The hyperfine ground state of a donor with 113 nuclei

A spin 1/2, S₁, has H = Σ A S₁·I (model values, MHz) with 1 × ⁷⁵As (I = 3/2, A = 60), 4 × ²⁹Si (I = 1/2, A = 24), 12 × ²⁹Si (I = 1/2, A = 15), 24 × ²⁹Si (I = 1/2, A = 12), 24 × ²⁹Si (I = 1/2, A = 6), 24 × ²⁹Si (I = 1/2, A = 4) and 24 × ²⁹Si (I = 1/2, A = 3). Bound the lowest energy E₀.

Bounds are rounded outwards (lower ones down, upper ones up), term by term in the sums for δ. Errors come from the printed bounds.

E₀ is at least the sum of the minima of H's parts, and for spins a ≤ b a dot product lies between −a(b+1) and ab. Nucleus by nucleus, E₀ ≥ −60×(1/2)×(3/2 + 1) − 4×24×(1/2)×(1/2 + 1) − 12×15×(1/2)×(1/2 + 1) − 24×12×(1/2)×(1/2 + 1) − 24×6×(1/2)×(1/2 + 1) − 24×4×(1/2)×(1/2 + 1) − 24×3×(1/2)×(1/2 + 1) = −732.

Call the groups' total spins S₂ to S₈. A star of bonds has no sign problem, so by Perron–Frobenius the ground state has each at its largest size, K = 3/2 for S₂, 4×1/2 = 2 for S₃, 12×1/2 = 6 for S₄, 24×1/2 = 12 for S₅, 24×1/2 = 12 for S₆, 24×1/2 = 12 for S₇ and 24×1/2 = 12 for S₈. Lieb–Mattis gives its total spin, S = |3/2 + 2 + 6 + 12 + 12 + 12 + 12 − 1/2| = 57. The collinear state gives E₀ ≤ −(1/2)×(60×3/2 + 24×2 + 15×6 + 12×12 + 6×12 + 4×12 + 3×12) = −264, and group by group E₀ ≥ −60×(1/2)×(3/2 + 1) − 24×(1/2)×(2 + 1) − 15×(1/2)×(6 + 1) − 12×(1/2)×(12 + 1) − 6×(1/2)×(12 + 1) − 4×(1/2)×(12 + 1) − 3×(1/2)×(12 + 1) = −326.

Slice the couplings into nested layers, each with one coupling to a sum of spins S(…):
  36 S₁·S₂ ≥ −36×(1/2)×(3/2 + 1) = −45
  9 S₁·S(2,3) ≥ −9×(1/2)×(7/2 + 1) = −20.25
  3 S₁·S(2,3,4) ≥ −3×(1/2)×(19/2 + 1) = −15.75
  6 S₁·S(2,3,4,5) ≥ −6×(1/2)×(43/2 + 1) = −67.5
  2 S₁·S(2…6) ≥ −2×(1/2)×(67/2 + 1) = −34.5
  S₁·S(2…7) ≥ −1×(1/2)×(91/2 + 1) = −23.25
  3 S₁·S(2…8) ≥ −3×(1/2)×(115/2 + 1) = −87.75
So E₀ ≥ −294.

For spin 1/2 and A > 0 the ground state has every group up and the central spin down, mixed with single flip-flops. Its energy is −ΣAK/2 − δ, where the secular equation reads δ = Σ A²K/(2ΣAK + 2δ − A). Here 2ΣAK = 1056 and A²K = 60²×3/2 = 5400, 24²×2 = 1152, 15²×6 = 1350, 12²×12 = 1728, 6²×12 = 432, 4²×12 = 192, 3²×12 = 108. The right side falls with δ, so upper and lower bounds alternate, starting from half the largest A:
  δ ≤ 30 gives δ ≥ 5400/1056 + 1152/1092 + 1350/1101 + 1728/1104 + 432/1110 + 192/1112 + 108/1113 ≥ 5.113 + 1.054 + 1.226 + 1.565 + 0.389 + 0.172 + 0.097 = 9.616
  δ ≥ 9.616 gives δ ≤ 5400/1015.232 + 1152/1051.232 + 1350/1060.232 + 1728/1063.232 + 432/1069.232 + 192/1071.232 + 108/1072.232 ≤ 5.319 + 1.096 + 1.274 + 1.626 + 0.405 + 0.18 + 0.101 = 10.001
  δ ≤ 10.001 gives δ ≥ 5400/1016.002 + 1152/1052.002 + 1350/1061.002 + 1728/1064.002 + 432/1070.002 + 192/1072.002 + 108/1073.002 ≥ 5.3149 + 1.095 + 1.2723 + 1.624 + 0.4037 + 0.1791 + 0.1006 = 9.9896
  δ ≥ 9.9896 gives δ ≤ 5400/1015.9792 + 1152/1051.9792 + 1350/1060.9792 + 1728/1063.9792 + 432/1069.9792 + 192/1071.9792 + 108/1072.9792 ≤ 5.3151 + 1.0951 + 1.2725 + 1.6241 + 0.4038 + 0.1792 + 0.1007 = 9.9905
So E₀ ≥ −(1056/4 + 9.9905) = −273.9905, and E₀ ≤ −273.9896.

From above, couple spins of sizes a and b to c (a ⊗ b → c), step by step. In a coupled state Sᵢ acts as gᵢS(X) (projection theorem), with g = 1 at first. Joining X to Y adds the energy G times the product S(X)·S(Y), where G = Σ A gᵢgⱼ over the bonds between them:
  Align S(2…6) to 67/2: g = 3/67 for spin 3/2, 4/67 for spin 2, 12/67 for spin 6 and 24/67 for spin 12.
  Align S(7,8) to 24: g = 1/2.
  S₁ with S(2…6), 1/2 ⊗ 67/2 → 33: product (1122 − 0.75 − 1155.75)/2 = −17.25, G = 60×(3/67) + 24×(4/67) + 15×(12/67) + 12×(24/67) + 6×(24/67) = 888/67, energy −15318/67; g scales by (0.75 − 17.25)/1122 = −1/68 and 69/68.
  S(1…6) with S(7,8), 33 ⊗ 24 → 57: product (3306 − 1122 − 600)/2 = 792, G = 4×(−1/68)×(1/2) + 3×(−1/68)×(1/2) = −7/136, energy −693/17.
So E₀ ≤ −15318/67 − 693/17 < −269.39, with S = 57.

Diagonalizing 8 states certifies −273.9902 ≤ E₀ ≤ −273.9901 MHz. Measured from the upper end, and relative to the 9.9901 that it gains below the collinear state, the errors are 4585% for nuclei, 521% for groups, 200% for layers, <0.01% for δ's lower bound on E₀ and 46% for the coupled state. At total Sᶻ = 57, ⟨Sᶻ⟩ ≈ −0.481 for S₁, 1.490 for S₂, 1.998 for S₃, 5.998 for S₄, 11.997 for S₅, 11.999 for S₆, 12.000 for S₇ and 12.000 for S₈, which add up to it apart from rounding.